Delsarte–Yudin bounds for 35 pure states on ℂP² with the soft-core repulsion 1/(1 + (r/0.7)⁶)

N = 35 pure states of a system with 3 levels act as classical particles. Unit vectors x and y have the distance r = √(1 − |⟨x,y⟩|²). The energy E sums 1/(1 + (r/0.7)⁶) over all 595 pairs, and E₀ is its minimum. Particles may coincide.

Bounds are rounded outwards (lower ones down, upper ones up). Gaps and the slack on the trial come from the printed bounds.

Write 1/(1 + (r/0.7)⁶) as f(t), with t = |⟨x,y⟩|². The zonal polynomials of ℂP² are P₁ = (3t − 1)/2, P₂ = (10t² − 8t + 1)/3, P₃ = (35t³ − 45t² + 15t − 1)/4, P₄ = (126t⁴ − 224t³ + 126t² − 24t + 1)/5, P₅ = (462t⁵ − 1050t⁴ + 840t³ − 280t² + 35t − 1)/6, … By the addition theorem, each structure factor S_k = 1 + (2/35) Σ_pairs P_k(t) is a sum of squares. For h = Σ c_k P_k,
E = 612.5 c₀ − 17.5 h(1) + Σ_pairs (f − h) + 17.5 Σ_(k≥1) c_k S_k,
so E₀ ≥ 612.5 c₀ − 17.5 h(1) if h ≤ f and c₁, c₂, … ≥ 0. Numerically f = 0.352 + 0.696 P₁ + 0.250 P₂ − 0.188 P₃ − 0.173 P₄ − 0.00373 P₅ + 0.0557 P₆ + … The negative P₃ term rules out h = f.

Linear programs find h, and interval arithmetic proves h ≤ f. The dual optimum (uncertified) gives a particle w partners at each contact point t, and its first negative S_k shows the least degree worth trying next.
degree | t (w) with w ≥ 0.01 | f(t) | lower bound | next S_k ≤ −0.002 (k ≤ 20) | seconds
1 | 0.314 (34) | 0.267 | 158.7 | S₂ = −5.0 | 0.06
2 | 0.25 (31.1), 1 (2.9) | 0.218, 1 | 169.277 | – | 0.06

The best of 300 descents puts the particles on 9 sites, to within r = 0.02: 8 sites holding 4 and 1 site holding 3. Pairs of sites lie at t = 0.227 (×4), 0.250 (×24), 0.262 (×8). Its S_k start 0.0054, 0.053, 7.7, 3.1, 2.5, 5.5. Its verified energy gives 169.277 ≤ E₀ ≤ 169.498. Random positions average 209.35, so the correlation energy (the amount that the upper bound saves) is 39.85. Relative to the correlation energy, the gap is 27% at degree 1 and 0.55% at 2.

A short certificate is exactly
h = 0.3049 + 0.551 P₁ + 0.144 P₂,
with h ≤ f proved on 13 subintervals. It has h(1) = 0.9999 against f(1) = 1, so E₀ ≥ 169.253. Its slack on the trial is 0.245. From unrounded values, the S_k supply 75.8% of that, including S₁ (21.1%) and S₂ (54.7%). The table shares out the rest, assigning the trial's pairs to the nearest local minimum of f − h.
t | P₁, P₂ | f | h | pairs | share of slack
0.25 | −0.125, −0.125 | 0.2181 | 0.2180 | 544 | 22.1%
1 | 1, 1 | 1.0000 | 0.9999 | 51 | 2.1%

The same h gives E₀ ≥ 0.15245N² − 0.49995N for every N.
N | lower | trial's sites × occupancy | upper
33 | 149.519 | 6×4 + 3×3 | 150.030
34 | 159.233 | 7×4 + 2×3 | 159.645
35 | 169.253 | 8×4 + 1×3 | 169.498
36 | 179.577 | 1×5 + 7×4 + 1×3 | 180.113
37 | 190.205 | 2×5 + 6×4 + 1×3 | 190.962

Must particles come close? If all pairs have r ≥ r₀, h ≤ f is only needed there, and degree 20 gives E ≥ 169.305 for r₀ = 0.02, E ≥ 169.455 for r₀ = 0.05 and E ≥ 170.003 for r₀ = 0.1. The last exceeds the upper bound, so every ground state has a pair with r < 0.1.